Which types of cubic operator raise the lower bound

Example 1: cyanogen, in 6-31G

Cyanogen (C₂N₂, SMILES N#CC#N, with its heavy atoms numbered from the left). Its nuclei are fixed at these points, in Å:
N1 0 0 1.835
C2 0 0 0.689
C3 0 0 −0.689
N4 0 0 −1.835
We keep 18 electrons in 32 localized RHF/6-31G orbitals, and freeze 8 core electrons. Filled in Hartree–Fock: 1 = sp(N1), 2 = σ(N1–C2), 3 = πx(N1–C2), 4 = πy(N1–C2), 5 = σ(C2–C3), 6 = σ(C3–N4), 7 = πx(C3–N4), 8 = πy(C3–N4), 9 = sp(N4). Empty: 10 = σ*(N1–C2), 11 = πx*(N1–C2), 12 = πy*(N1–C2), 13 = σ*(C2–C3), 14 = σ*(C3–N4), 15 = πx*(C3–N4), 16 = πy*(C3–N4). Outer (empty, and beyond the valence shells): 17–20 = s, px, py, pz on N1; 21–24 = s, px, py, pz on C2; 25–28 = s, px, py, pz on C3; 29–32 = s, px, py, pz on N4.

H is the Hamiltonian in these orbitals, defined by its integrals rounded to doubles, and E₀ is its lowest singlet energy, in this finite basis and not the continuum. Energies are in millihartree, measured from the Hartree–Fock energy, rounded to −184.50035 hartree. Hartree–Fock means the solution that our iterations reach, which need not be the lowest. Bounds are proved, rounding errors included, and other numbers are only computed. The bounds are rounded outwards, and the windows between them come from the printed numbers, as do percentages. A solve can stop short of its optimum, usually by under 0.1 millihartree, so two solves of the same program can differ slightly.

A lower bound L comes from a semidefinite program that writes H − L as a sum of squares, plus terms that vanish at this electron number and spin. The P, Q and G conditions supply the squares O†O in which O is a sum of terms a_p a_q (P), of terms a†_p a†_q (Q), or of terms a†_p a_q and a constant (G). The T2′ condition supplies (C + u)†(C + u) + (C + v)(C + v)†, whose three-body parts cancel. Here C is a sum of cubic terms a†_p a_q a_r, and u and v are sums of single annihilators. We use the doublet part of T2′, in which C has spin ½ and is a sum of terms E_pq a_r, where E_pq = a†_p↑ a_q↑ + a†_p↓ a_q↓. The dual program minimizes the energy over one- and two-electron density matrices that give the vanishing terms a zero mean and no allowed square a negative one. No real state need have these relaxed density matrices. A square's mean is a quadratic form in its coefficients, so each condition says that this form's matrix has no negative eigenvalue. To write it, we normal-order the terms with respect to Hartree–Fock, and count distinct products of spin-orbital operators as orthonormal.

An upper bound comes from a trial state, for which we try two or more choices of orbitals and starting point, suggested by a rough solve with T2′, and keep the most promising. Apart from the bound, we compute the state's second-order perturbation correction, from a random sample of its terms if there are too many to sum.

A selected-CI trial state of about 1 million determinants in localized orbitals gives E₀ ≤ −417.0, and second-order perturbation theory would lower its energy by 5.6. P, Q and G give E₀ ≥ −537.3, so the window between the bounds is 120.3 wide.

The whole T2′ matrix has rows for 32³ = 32768 index triples pqr. It gives E₀ ≥ −427.6, a window of 10.6. We now build it up by type, with u and v ranging over all orbitals. We sort the orbitals into classes: π = 3, 4, 7, 8 (filled π); Π = 11, 12, 15, 16 (empty π); f = 1, 2, 5, 6, 9 (other filled); e = 10, 13, 14 (other empty valence); o = 17–32 (outer). A pattern such as o†πo stands for the terms a†_p a_q a_r with p in o, one of q and r in π and the other in o, and ∗ is any orbital. Each round tries adding each of several patterns, and keeps the one that gains most. We stop after 11 rounds, or sooner if we have 94% of the whole matrix's gain or fewer than three candidates.

Before trying a change, we find the lowest and the fifth-lowest eigenvalue of the enlarged T2′ matrix at the present relaxed density matrices, in thousandths. A negative eigenvalue is a violation, and any above −0.05 is shown as 0.

We consider the patterns with at most one ∗ and, since their lowest eigenvalues all look small beside the whole matrix's gain, also those with two ∗. A round's candidates are those that hold under 45% of all triples and would add something, counting as one any that would add the same triples. If that makes 20 or more, we cut them down to those that would add at least 10% to our triples, or at least 2% of all triples. If there are more than twelve candidates, we make a quick estimate of the lowest eigenvalue with each, and try the seven with the lowest estimates, and four others at random.

Round 1. We try 11 of the 123 candidates.
pattern | new triples | lowest eigenvalue | fifth
Π†πo | 512 | −0.2 | 0
Π†f∗ | 1180 | −4.2 | −1.1
f†πf | 200 | 0 | 0
e†πe | 72 | 0 | 0
π†∗∗ | 4096 | −13.5 | −9.9
∗†π∗ | 7680 | −24.3 | −18.8
Π†∗∗ | 4096 | −15.7 | −10.9
∗†Π∗ | 7680 | −23.3 | −18.7
f†∗∗ | 5120 | −17.2 | −9.2
∗†f∗ | 9440 | −21.2 | −10.0
∗†e∗ | 5856 | −14.2 | −7.2
Gains (here and below, from the unrounded bounds), largest first: ∗†f∗ 33.9, ∗†Π∗ 23.3, ∗†π∗ 22.8, ∗†e∗ 10.4, f†∗∗ 8.1, π†∗∗ 7.8, Π†∗∗ 7.8, Π†f∗ 0.26, Π†πo 0.00, f†πf 0.00, e†πe 0.00.
We add ∗†f∗, which makes 9440 triples and gives E₀ ≥ −503.4, a window of 86.4.

Round 2, with ∗†f∗. We try 11 of the 37 candidates.
pattern | new triples | lowest eigenvalue | fifth
π†π∗ | 800 | −17.8 | −6.4
Π†π∗ | 800 | −21.3 | −14.1
o†πo | 2048 | −0.9 | −0.6
o†Πo | 2048 | −1.8 | −0.9
o†oo | 4096 | −1.1 | −0.6
∗†πΠ | 1024 | −17.9 | −14.3
π†∗∗ | 2916 | −21.2 | −17.5
∗†π∗ | 6400 | −33.0 | −19.3
Π†∗∗ | 2916 | −22.7 | −15.3
∗†Π∗ | 6400 | −25.0 | −22.2
e†∗∗ | 2187 | −12.8 | −3.3
Gains, largest first: ∗†π∗ 60.3, ∗†Π∗ 44.4, Π†∗∗ 26.4, π†∗∗ 24.6, Π†π∗ 23.1, ∗†πΠ 15.5, π†π∗ 14.8, e†∗∗ 11.0, o†oo 3.1, o†πo 2.6, o†Πo 2.4.
We add ∗†π∗, which makes 15840 triples and gives E₀ ≥ −443.2, a window of 26.2.

Round 3, with ∗†f∗ and ∗†π∗. We try 11 of the 27 candidates.
pattern | new triples | lowest eigenvalue | fifth
π†oo | 1024 | −0.1 | −0.1
π†o∗ | 1920 | −0.4 | −0.3
Π†Π∗ | 672 | −2.6 | −0.8
f†Π∗ | 840 | −1.8 | −0.5
e†o∗ | 1440 | −0.5 | −0.1
o†Π∗ | 2688 | −2.1 | −1.2
o†e∗ | 2064 | −1.6 | −0.6
Π†∗∗ | 2116 | −2.8 | −0.9
∗†Π∗ | 5376 | −4.3 | −3.2
f†∗∗ | 2645 | −2.3 | −0.8
∗†e∗ | 4128 | −2.5 | −1.6
Gains, largest first: ∗†Π∗ 10.3, ∗†e∗ 5.8, f†∗∗ 4.2, o†Π∗ 3.0, f†Π∗ 2.6, Π†∗∗ 2.3, o†e∗ 1.7, Π†Π∗ 1.6, π†o∗ 1.3, e†o∗ 0.76, π†oo 0.37.
We add ∗†Π∗, which makes 21216 triples and gives E₀ ≥ −432.9, a window of 15.9.

So 65% of the triples gain 104.4 of the possible 109.7, or 95%.

Example 2: cyanogen with its C2–C3–N4 angle at 75°, in STO-3G

The definitions and methods carry over from above, with every symbol now referring to this example.

Cyanogen (C₂N₂, SMILES N#CC#N, with its heavy atoms numbered from the left), with its C2–C3–N4 angle set to 75°. Its nuclei are fixed at these points, in Å:
N1 0.099 −1.474 0
C2 −0.207 −0.369 0
C3 −0.575 0.959 0
N4 0.571 0.969 0
We keep 18 electrons in 16 localized RHF/STO-3G orbitals, and freeze 8 core electrons. Filled in Hartree–Fock: 1 = sp(N1), 2 = σ(N1–C2), 3 = π(N1–C2), 4 = πz(N1–C2), 5 = σ(C2–C3–N4), 6 = sp(C3), 7 = σ(C3–N4), 8 = πz(C3–N4), 9 = sp(N4). Empty: 10 = σ*(N1–C2), 11 = π*(N1–C2), 12 = πz*(N1–C2), 13 = σ*(C2–C3), 14 = sp(C2) − sp(C3) + p(N4), 15 = σ*(C3–N4), 16 = πz*(C3–N4).

Energies are in millihartree, measured from the Hartree–Fock energy, rounded to −182.03482 hartree.

A selected-CI trial state of about 2 million determinants in localized orbitals gives E₀ ≤ −299.4, and second-order perturbation theory would lower its energy by 0.10. P, Q and G give E₀ ≥ −393.5, so the window between the bounds is 94.1 wide.

The whole T2′ matrix has rows for 16³ = 4096 index triples pqr. It gives E₀ ≥ −304.7, a window of 5.3. We now build it up by type, with u and v ranging over all orbitals. We sort the orbitals into classes: π = 3, 4, 8 (filled π); Π = 11, 12, 16 (empty π); f = 1, 2, 5–7, 9 (other filled); e = 10, 13–15 (other empty). A pattern such as e†πe stands for the terms a†_p a_q a_r with p in e, one of q and r in π and the other in e, and ∗ is any orbital.

We consider the patterns with at most one ∗.

Round 1. We try 11 of the 66 candidates.
pattern | new triples | lowest eigenvalue | fifth
π†fe | 144 | −2.6 | −0.5
π†f∗ | 468 | −7.6 | −2.1
Π†πe | 72 | 0 | 0
Π†Π∗ | 261 | −9.4 | −3.4
Π†f∗ | 468 | −8.0 | −3.2
f†ππ | 54 | 0 | 0
f†Π∗ | 522 | −7.9 | −3.5
f†f∗ | 936 | −7.5 | −5.4
∗†πΠ | 288 | −8.5 | −4.8
∗†Πf | 576 | −8.8 | −3.8
∗†Πe | 384 | −1.7 | 0
Gains (here and below, from the unrounded bounds), largest first: f†f∗ 4.8, ∗†Πf 1.0, f†Π∗ 0.81, ∗†πΠ 0.78, Π†f∗ 0.77, π†f∗ 0.57, Π†Π∗ 0.53, π†fe 0.11, ∗†Πe 0.05, Π†πe 0.00, f†ππ 0.00.
We add f†f∗, which makes 936 triples and gives E₀ ≥ −388.7, a window of 89.3.

Round 2, with f†f∗. We try 11 of the 43 candidates.
pattern | new triples | lowest eigenvalue | fifth
π†π∗ | 261 | −11.1 | −5.6
π†Π∗ | 261 | −12.0 | −7.3
π†e∗ | 336 | −8.8 | −4.8
Π†πf | 108 | −7.3 | −1.1
Π†π∗ | 261 | −12.3 | −8.0
Π†Π∗ | 261 | −12.0 | −7.2
e†Πf | 144 | −7.6 | −1.4
e†fe | 192 | −4.2 | −2.5
∗†ππ | 144 | −11.1 | −1.9
∗†πΠ | 288 | −12.4 | −8.1
∗†Πe | 384 | −10.0 | −3.2
Gains, largest first: Π†π∗ 12.8, π†Π∗ 10.9, ∗†πΠ 8.4, ∗†Πe 6.9, π†e∗ 5.9, π†π∗ 5.5, ∗†ππ 4.5, Π†Π∗ 4.4, Π†πf 4.2, e†fe 3.3, e†Πf 1.5.
We add Π†π∗, which makes 1197 triples and gives E₀ ≥ −375.9, a window of 76.5.

Round 3, with f†f∗ and Π†π∗. We try 11 of the 41 candidates.
pattern | new triples | lowest eigenvalue | fifth
π†π∗ | 261 | −9.8 | −6.0
Π†ff | 108 | −5.6 | −0.7
f†π∗ | 306 | −7.1 | −5.9
e†πf | 144 | −8.9 | −1.0
e†π∗ | 348 | −11.2 | −6.4
e†ff | 144 | −7.9 | −2.4
e†f∗ | 624 | −13.9 | −8.3
∗†πf | 252 | −9.3 | −3.4
∗†ΠΠ | 144 | −7.0 | −4.4
∗†Πf | 360 | −8.6 | −4.6
∗†ff | 360 | −9.5 | −4.9
Gains, largest first: e†f∗ 24.7, e†π∗ 15.3, ∗†ff 14.1, ∗†πf 9.2, f†π∗ 9.1, e†ff 8.6, π†π∗ 7.6, ∗†ΠΠ 7.5, ∗†Πf 7.4, e†πf 6.4, Π†ff 2.7.
We add e†f∗, which makes 1821 triples and gives E₀ ≥ −351.3, a window of 51.9.

Round 4, with f†f∗, Π†π∗ and e†f∗. We try 11 of the 35 candidates.
pattern | new triples | lowest eigenvalue | fifth
π†π∗ | 261 | −10.6 | −6.7
π†Π∗ | 261 | −7.4 | −4.8
π†e∗ | 336 | −8.7 | −4.2
Π†ff | 108 | −8.3 | −1.1
Π†f∗ | 360 | −11.1 | −5.4
f†πe | 144 | −1.9 | −0.7
f†Π∗ | 306 | −7.0 | −3.8
e†π∗ | 204 | −10.6 | −4.6
∗†ππ | 117 | −9.2 | −4.7
∗†ff | 216 | −8.9 | −3.0
∗†fe | 288 | −5.1 | −2.5
Gains, largest first: e†π∗ 11.9, Π†f∗ 11.0, ∗†ππ 10.4, f†Π∗ 8.5, π†π∗ 8.4, π†e∗ 8.4, ∗†ff 8.2, π†Π∗ 6.7, Π†ff 5.9, ∗†fe 3.4, f†πe 1.6.
We add e†π∗, which makes 2025 triples and gives E₀ ≥ −339.4, a window of 40.0.

Round 5, with f†f∗, Π†π∗, e†f∗ and e†π∗. We try 11 of the 32 candidates.
pattern | new triples | lowest eigenvalue | fifth
π†π∗ | 261 | −8.2 | −4.6
π†Π∗ | 261 | −8.3 | −4.0
π†f∗ | 468 | −6.1 | −3.2
Π†Πf | 108 | −5.1 | −1.3
Π†Π∗ | 207 | −8.0 | −3.7
Π†ff | 108 | −7.9 | −1.2
Π†f∗ | 360 | −11.0 | −3.3
f†πΠ | 108 | −4.6 | −2.1
f†πe | 144 | −1.6 | −0.6
∗†πΠ | 162 | −8.7 | −3.4
∗†ff | 216 | −8.5 | −2.0
Gains, largest first: Π†f∗ 10.6, ∗†ff 8.2, π†f∗ 7.7, π†Π∗ 6.8, π†π∗ 6.3, Π†ff 6.2, Π†Π∗ 5.7, ∗†πΠ 5.2, f†πΠ 2.8, Π†Πf 2.7, f†πe 1.4.
We add Π†f∗, which makes 2385 triples and gives E₀ ≥ −328.8, a window of 29.4.

Round 6, with f†f∗, Π†π∗, e†f∗, e†π∗ and Π†f∗. We try 11 of the 25 candidates.
pattern | new triples | lowest eigenvalue | fifth
π†π∗ | 261 | −9.1 | −4.9
π†Π∗ | 261 | −7.3 | −3.9
π†ff | 108 | −2.9 | −1.3
π†f∗ | 468 | −6.2 | −3.3
Π†Π∗ | 99 | −4.7 | −2.1
f†e∗ | 384 | −2.7 | −1.3
e†Πe | 96 | −3.1 | −0.7
e†Π∗ | 132 | −3.7 | −1.1
∗†πΠ | 162 | −7.3 | −2.7
∗†ΠΠ | 144 | −5.6 | −2.4
∗†Πe | 384 | −4.6 | −2.7
Gains, largest first: π†f∗ 7.2, π†π∗ 6.5, π†Π∗ 6.0, ∗†πΠ 4.8, ∗†Πe 4.4, f†e∗ 4.1, ∗†ΠΠ 3.6, π†ff 2.5, Π†Π∗ 1.9, e†Π∗ 1.6, e†Πe 1.0.
We add π†f∗, which makes 2853 triples and gives E₀ ≥ −321.6, a window of 22.2.

Round 7, with f†f∗, Π†π∗, e†f∗, e†π∗, Π†f∗ and π†f∗. We try 11 of the 20 candidates.
pattern | new triples | lowest eigenvalue | fifth
π†π∗ | 153 | −8.4 | −3.8
π†Π∗ | 153 | −6.2 | −2.2
Π†Π∗ | 99 | −4.2 | −1.1
f†π∗ | 306 | −1.7 | −1.4
f†Π∗ | 306 | −2.8 | −1.4
f†ee | 96 | −0.8 | −0.2
f†e∗ | 384 | −1.7 | −0.7
∗†πΠ | 162 | −6.2 | −1.3
∗†πe | 216 | −2.1 | −0.9
∗†ΠΠ | 144 | −4.2 | −1.7
∗†Πe | 384 | −3.1 | −2.0
Gains, largest first: π†π∗ 4.4, π†Π∗ 4.4, ∗†Πe 4.2, f†Π∗ 3.8, ∗†πΠ 3.5, f†e∗ 3.4, f†π∗ 2.9, ∗†ΠΠ 2.8, ∗†πe 2.0, Π†Π∗ 1.9, f†ee 1.4.
We add π†π∗, which makes 3006 triples and gives E₀ ≥ −317.2, a window of 17.8.

Round 8, with f†f∗, Π†π∗, e†f∗, e†π∗, Π†f∗, π†f∗ and π†π∗. We try 11 of the 17 candidates.
pattern | new triples | lowest eigenvalue | fifth
Π†Π∗ | 99 | −2.3 | −1.3
Π†e∗ | 120 | −2.0 | −0.9
f†π∗ | 306 | −1.3 | −0.9
f†Π∗ | 306 | −1.8 | −1.1
f†ee | 96 | −0.7 | −0.2
f†e∗ | 384 | −1.2 | −0.6
e†Πe | 96 | −1.3 | −0.4
e†Π∗ | 132 | −1.8 | −0.6
e†e∗ | 160 | −1.7 | −0.8
∗†ΠΠ | 144 | −1.8 | −1.3
∗†Πe | 384 | −2.6 | −1.5
Gains, largest first: ∗†Πe 3.5, f†Π∗ 3.1, f†e∗ 2.8, f†π∗ 2.4, ∗†ΠΠ 2.3, Π†Π∗ 1.3, e†e∗ 1.3, Π†e∗ 1.2, f†ee 1.2, e†Π∗ 1.1, e†Πe 0.76.
We add ∗†Πe, which makes 3390 triples and gives E₀ ≥ −313.7, a window of 14.3.

Round 9, with f†f∗, Π†π∗, e†f∗, e†π∗, Π†f∗, π†f∗, π†π∗ and ∗†Πe. We try 11 of the 16 candidates.
pattern | new triples | lowest eigenvalue | fifth
π†ΠΠ | 27 | −1.4 | −0.1
π†ee | 48 | −0.4 | −0.1
Π†ee | 48 | −0.6 | −0.1
f†πΠ | 108 | −0.8 | −0.2
f†π∗ | 306 | −1.2 | −0.8
f†Π∗ | 162 | −1.6 | −0.6
f†ee | 96 | −1.8 | −0.3
f†e∗ | 240 | −1.9 | −0.4
e†ee | 64 | −0.8 | −0.2
∗†ΠΠ | 144 | −2.3 | −1.1
∗†ee | 256 | −2.8 | −0.7
Gains, largest first: ∗†ee 3.6, ∗†ΠΠ 3.3, f†e∗ 2.6, f†π∗ 2.1, f†ee 2.1, f†Π∗ 2.0, π†ΠΠ 1.1, f†πΠ 0.68, e†ee 0.44, π†ee 0.41, Π†ee 0.20.
We add ∗†ee, which makes 3646 triples and gives E₀ ≥ −310.1, a window of 10.7.

Round 10, with f†f∗, Π†π∗, e†f∗, e†π∗, Π†f∗, π†f∗, π†π∗, ∗†Πe and ∗†ee.
pattern | new triples | lowest eigenvalue | fifth
π†ΠΠ | 27 | −1.7 | −0.1
Π†ΠΠ | 27 | −0.9 | 0
f†ππ | 54 | −0.9 | −0.3
f†πΠ | 108 | −0.9 | −0.2
f†πe | 144 | −0.4 | −0.2
f†π∗ | 306 | −1.3 | −0.7
f†ΠΠ | 54 | −1.4 | −0.4
f†Π∗ | 162 | −2.0 | −0.6
e†ΠΠ | 36 | −0.1 | 0
∗†ΠΠ | 144 | −2.5 | −1.1
Gains, largest first: ∗†ΠΠ 3.9, f†Π∗ 2.3, f†π∗ 2.0, f†ΠΠ 1.6, π†ΠΠ 1.3, f†ππ 0.95, f†πΠ 0.64, f†πe 0.44, Π†ΠΠ 0.28, e†ΠΠ 0.11.
We add ∗†ΠΠ, which makes 3790 triples and gives E₀ ≥ −306.2, a window of 6.8.

So 93% of the triples gain 87.3 of the possible 88.8, or 98%.

Example 3: diaminocarbene with its N1–C–N3 angle at 115°, in 6-31G

The definitions and methods carry over from above, with every symbol now referring to this example.

Diaminocarbene (CH₄N₂, SMILES N[C]N, with its heavy atoms numbered from the left), with its N1–C–N3 angle set to 115°. Its nuclei are fixed at these points, in Å:
N1 0 −1.122 0.133
C 0 0 −0.582
N3 0 1.122 0.133
H4 0 −1.145 1.156
H5 0 −2.009 −0.337
H6 0 1.145 1.156
H7 0 2.009 −0.337
We keep 18 electrons in 32 localized RHF/6-31G orbitals, and freeze 6 core electrons. Filled in Hartree–Fock: 1 = σ(N1–C), 2 = πx(N1–C), 3 = σ(N1–H4), 4 = σ(N1–H5), 5 = sp(C), 6 = σ(C–N3), 7 = πx(C–N3), 8 = σ(N3–H6), 9 = σ(N3–H7). Empty: 10 = σ*(N1–C), 11 = πx*(N1–C–N3), 12 = σ*(N1–H4), 13 = σ*(N1–H5), 14 = σ*(C–N3), 15 = σ*(N3–H6), 16 = σ*(N3–H7). Outer (empty, and beyond the valence shells): 17–20 = s, px, py, pz on N1; 21–24 = s, px, py, pz on C; 25–28 = s, px, py, pz on N3; 29 = s on H4; 30 = s on H5; 31 = s on H6; 32 = s on H7.

Energies are in millihartree, measured from the Hartree–Fock energy, rounded to −148.98674 hartree.

A selected-CI trial state of about 2 million determinants in localized orbitals gives E₀ ≤ −320.5, and second-order perturbation theory would lower its energy by 3.7. P, Q and G give E₀ ≥ −432.4, so the window between the bounds is 111.9 wide.

The whole T2′ matrix has rows for 32³ = 32768 index triples pqr. It gives E₀ ≥ −327.6, a window of 7.1. We now build it up by type, with u and v ranging over all orbitals. We sort the orbitals into classes: n = 5 (filled, on one atom); f = 1–4, 6–9 (other filled); e = 10–16 (empty valence); o = 17–32 (outer). A pattern such as o†no stands for the terms a†_p a_q a_r with p in o, one of q and r in n and the other in o, and ∗ is any orbital. Each round tries adding each of several patterns, and keeps the one that gains most per new triple.

We consider the patterns with at most one ∗. If there are more than twelve candidates, we make a quick estimate of the lowest eigenvalue with each, and try the seven with the lowest ratio of that to (new triples)^0.6, and four others at random.

Round 1. We try 11 of the 66 candidates.
pattern | new triples | lowest eigenvalue | fifth
n†ee | 49 | 0 | 0
f†fe | 896 | −6.7 | −4.0
f†ee | 392 | −6.1 | −0.8
f†e∗ | 3192 | −14.9 | −9.1
e†ff | 448 | −8.6 | −0.4
e†f∗ | 3136 | −13.4 | −8.2
o†nn | 16 | 0 | 0
o†no | 512 | 0 | 0
∗†ne | 448 | −1.0 | 0
∗†ff | 2048 | −14.8 | −5.9
∗†ee | 1568 | −8.0 | −2.4
Gains (here and below, from the unrounded bounds), largest first: f†e∗ 15.1, ∗†ff 14.6, e†f∗ 12.7, f†fe 2.8, ∗†ee 2.5, e†ff 1.4, f†ee 0.93, ∗†ne 0.01, n†ee 0.00, o†nn 0.00, o†no 0.00.
We add ∗†ff, which makes 2048 triples and gives E₀ ≥ −417.8, a window of 97.3.

Round 2, with ∗†ff. We try 11 of the 46 candidates.
pattern | new triples | lowest eigenvalue | fifth
n†e∗ | 399 | −17.2 | −3.9
f†fe | 896 | −9.2 | −6.0
f†ee | 392 | −6.1 | −3.7
e†n∗ | 441 | −18.9 | −4.7
e†f∗ | 2688 | −11.7 | −8.8
e†ee | 343 | −9.4 | −3.9
o†fe | 1792 | −3.6 | −2.2
o†f∗ | 6144 | −5.8 | −4.2
o†o∗ | 12288 | −5.8 | −3.7
∗†nf | 512 | −13.1 | −5.1
∗†ne | 448 | −17.2 | −3.7
Gains, largest first: e†f∗ 24.2, o†f∗ 14.3, ∗†nf 13.4, e†n∗ 12.5, o†o∗ 10.6, f†fe 9.8, n†e∗ 6.9, ∗†ne 6.7, e†ee 4.8, o†fe 4.8, f†ee 2.9.
We add e†n∗, which makes 2489 triples and gives E₀ ≥ −405.3, a window of 84.8.

Round 3, with ∗†ff and e†n∗. We try 11 of the 42 candidates.
pattern | new triples | lowest eigenvalue | fifth
n†f∗ | 384 | −5.7 | −2.0
n†e∗ | 399 | −11.8 | −3.1
f†n∗ | 504 | −6.8 | −2.3
f†fe | 896 | −9.9 | −5.6
e†fo | 1792 | −3.7 | −1.9
e†ee | 343 | −9.6 | −3.6
o†n∗ | 1008 | −4.0 | −2.6
o†f∗ | 6144 | −6.8 | −4.5
∗†nf | 400 | −6.3 | −2.4
∗†ne | 350 | −10.5 | −2.3
∗†eo | 7168 | −6.1 | −4.5
Gains, largest first: o†f∗ 18.8, ∗†eo 9.1, f†fe 9.0, o†n∗ 8.6, ∗†nf 8.0, n†e∗ 5.2, ∗†ne 4.7, n†f∗ 3.1, e†ee 3.1, e†fo 2.7, f†n∗ 2.5.
We add ∗†nf, which makes 2889 triples and gives E₀ ≥ −397.3, a window of 76.8.

Round 4, with ∗†ff, e†n∗ and ∗†nf. We try 11 of the 37 candidates.
pattern | new triples | lowest eigenvalue | fifth
n†e∗ | 399 | −15.4 | −2.9
f†n∗ | 376 | −5.6 | −1.8
f†fe | 896 | −10.8 | −4.9
f†ee | 392 | −5.5 | −3.6
e†ee | 343 | −10.3 | −3.3
o†n∗ | 752 | −3.3 | −2.0
o†f∗ | 5888 | −5.4 | −4.5
∗†ne | 350 | −14.3 | −3.4
∗†fo | 8192 | −5.5 | −4.0
∗†ee | 1568 | −11.7 | −6.8
∗†eo | 7168 | −6.1 | −4.1
Gains, largest first: o†f∗ 13.6, ∗†fo 10.4, ∗†ee 9.4, f†fe 8.3, ∗†eo 8.1, ∗†ne 5.3, n†e∗ 5.3, o†n∗ 4.4, f†ee 3.7, e†ee 3.1, f†n∗ 1.2.
We add ∗†ne, which makes 3239 triples and gives E₀ ≥ −392.1, a window of 71.6.

Round 5, with ∗†ff, e†n∗, ∗†nf and ∗†ne. We try 11 of the 35 candidates.
pattern | new triples | lowest eigenvalue | fifth
n†e∗ | 385 | −3.3 | −0.8
n†o∗ | 768 | −1.5 | −0.4
f†fe | 896 | −8.0 | −4.7
f†fo | 2048 | −2.3 | −1.2
f†ee | 392 | −5.3 | −3.2
e†fe | 784 | −7.3 | −5.2
e†ee | 343 | −5.0 | −2.3
e†oo | 1792 | −0.7 | −0.5
o†f∗ | 5888 | −5.0 | −4.4
∗†fe | 3584 | −11.7 | −8.1
∗†ee | 1568 | −7.9 | −5.4
Gains, largest first: ∗†fe 24.2, o†f∗ 15.3, e†fe 11.1, ∗†ee 9.1, f†fe 8.2, f†ee 4.1, f†fo 3.5, e†ee 2.3, n†o∗ 1.6, n†e∗ 1.2, e†oo 1.1.
We add e†fe, which makes 4023 triples and gives E₀ ≥ −381.0, a window of 60.5.

Round 6, with ∗†ff, e†n∗, ∗†nf, ∗†ne and e†fe. We try 11 of the 29 candidates.
pattern | new triples | lowest eigenvalue | fifth
f†fe | 896 | −5.3 | −2.1
f†f∗ | 2944 | −6.7 | −3.2
f†e∗ | 3080 | −8.5 | −5.7
f†oo | 2048 | −2.0 | −1.3
e†fo | 1792 | −5.1 | −3.0
o†n∗ | 528 | −3.1 | −1.4
o†oo | 4096 | −1.7 | −1.1
o†o∗ | 12288 | −5.6 | −4.3
∗†fe | 2800 | −6.2 | −3.5
∗†ee | 1568 | −6.4 | −4.1
∗†eo | 7168 | −4.6 | −3.6
Gains, largest first: o†o∗ 20.1, f†e∗ 15.6, ∗†fe 13.1, ∗†eo 11.2, f†f∗ 9.3, e†fo 9.1, ∗†ee 8.0, f†fe 5.0, o†n∗ 4.7, o†oo 4.2, f†oo 3.8.
We add o†n∗, which makes 4551 triples and gives E₀ ≥ −376.3, a window of 55.8.

Round 7, with ∗†ff, e†n∗, ∗†nf, ∗†ne, e†fe and o†n∗. We try 11 of the 26 candidates.
pattern | new triples | lowest eigenvalue | fifth
n†o∗ | 768 | −0.7 | −0.4
f†fe | 896 | −5.9 | −2.1
f†f∗ | 2944 | −7.2 | −3.1
f†e∗ | 3080 | −8.3 | −5.4
f†oo | 2048 | −1.6 | −1.2
e†fo | 1792 | −4.6 | −2.6
e†e∗ | 1911 | −4.9 | −2.4
e†o∗ | 5152 | −5.4 | −3.4
∗†fe | 2800 | −6.7 | −3.5
∗†ee | 1568 | −6.9 | −4.0
∗†oo | 8192 | −3.2 | −2.1
Gains, largest first: f†e∗ 15.9, e†o∗ 13.4, ∗†fe 13.2, f†f∗ 9.3, e†fo 8.6, ∗†ee 8.0, ∗†oo 7.7, f†fe 4.9, e†e∗ 3.9, f†oo 3.3, n†o∗ 2.1.
We add f†fe, which makes 5447 triples and gives E₀ ≥ −371.4, a window of 50.9.

Round 8, with ∗†ff, e†n∗, ∗†nf, ∗†ne, e†fe, o†n∗ and f†fe. We try 11 of the 24 candidates.
pattern | new triples | lowest eigenvalue | fifth
f†e∗ | 2184 | −4.5 | −3.1
e†fo | 1792 | −3.2 | −1.9
e†eo | 1568 | −1.1 | −0.9
e†e∗ | 1911 | −3.4 | −1.3
o†fe | 1792 | −2.8 | −1.7
o†fo | 4096 | −3.8 | −2.5
o†ee | 784 | −1.7 | −1.1
o†eo | 3584 | −3.2 | −2.1
o†oo | 4096 | −1.6 | −0.9
∗†fe | 1904 | −2.9 | −1.7
∗†ee | 1568 | −4.2 | −2.2
Gains, largest first: f†e∗ 10.9, o†fo 10.6, e†fo 8.6, ∗†fe 8.3, o†fe 7.5, ∗†ee 6.5, o†eo 6.1, e†e∗ 3.8, o†oo 3.3, e†eo 2.4, o†ee 1.5.
We add f†e∗, which makes 7631 triples and gives E₀ ≥ −360.5, a window of 40.0.

Round 9, with ∗†ff, e†n∗, ∗†nf, ∗†ne, e†fe, o†n∗, f†fe and f†e∗. We try 11 of the 22 candidates.
pattern | new triples | lowest eigenvalue | fifth
f†oo | 2048 | −2.8 | −2.2
e†fo | 1792 | −2.3 | −1.4
e†e∗ | 1911 | −2.0 | −0.8
e†o∗ | 5152 | −3.1 | −2.0
o†fe | 1792 | −2.4 | −1.5
o†fo | 4096 | −4.4 | −2.6
o†f∗ | 5888 | −4.6 | −2.9
o†e∗ | 6160 | −3.3 | −2.6
∗†fe | 1904 | −2.5 | −1.6
∗†ee | 1176 | −2.9 | −1.3
∗†eo | 5376 | −2.7 | −1.8
Gains, largest first: o†f∗ 19.0, o†fo 13.4, o†e∗ 11.7, e†o∗ 10.3, f†oo 8.4, e†fo 6.6, ∗†fe 6.3, ∗†eo 5.9, o†fe 5.8, ∗†ee 3.5, e†e∗ 2.5.
We add f†oo, which makes 9679 triples and gives E₀ ≥ −352.0, a window of 31.5.

Round 10, with ∗†ff, e†n∗, ∗†nf, ∗†ne, e†fe, o†n∗, f†fe, f†e∗ and f†oo. We try 11 of the 21 candidates.
pattern | new triples | lowest eigenvalue | fifth
n†o∗ | 768 | −0.9 | −0.5
e†oo | 1792 | −1.1 | −0.7
e†o∗ | 5152 | −2.0 | −1.5
o†fe | 1792 | −1.9 | −1.3
o†fo | 4096 | −3.2 | −1.6
o†f∗ | 5888 | −3.4 | −2.1
o†ee | 784 | −1.0 | −0.7
o†oo | 4096 | −0.7 | −0.6
∗†fe | 1904 | −2.0 | −1.3
∗†fo | 8192 | −3.7 | −2.2
∗†ee | 1176 | −2.6 | −1.2
Gains, largest first: o†f∗ 13.3, ∗†fo 12.5, o†fo 7.9, e†o∗ 7.5, ∗†fe 5.7, o†fe 5.3, ∗†ee 3.3, o†oo 2.7, e†oo 2.3, n†o∗ 2.2, o†ee 1.1.
We add ∗†fe, which makes 11583 triples and gives E₀ ≥ −346.4, a window of 25.9.

Round 11, with ∗†ff, e†n∗, ∗†nf, ∗†ne, e†fe, o†n∗, f†fe, f†e∗, f†oo and ∗†fe. We try 11 of the 18 candidates.
pattern | new triples | lowest eigenvalue | fifth
n†o∗ | 768 | −0.8 | −0.4
f†o∗ | 2304 | −0.8 | −0.4
e†e∗ | 1911 | −1.3 | −0.5
e†o∗ | 5152 | −1.8 | −1.0
o†fo | 4096 | −3.2 | −1.7
o†ee | 784 | −1.2 | −0.8
o†eo | 3584 | −1.8 | −1.2
o†e∗ | 4368 | −2.1 | −1.6
o†o∗ | 11776 | −3.9 | −2.3
∗†fo | 8192 | −3.5 | −2.2
∗†ee | 1176 | −2.6 | −1.0
Gains, largest first: ∗†fo 11.8, o†o∗ 10.4, o†fo 7.9, e†o∗ 5.2, o†e∗ 4.7, ∗†ee 3.5, o†eo 3.0, f†o∗ 2.5, e†e∗ 2.1, n†o∗ 1.9, o†ee 1.3.
We add ∗†ee, which makes 12759 triples and gives E₀ ≥ −342.9, a window of 22.4.

So 39% of the triples gain 89.5 of the possible 104.8, or 85%.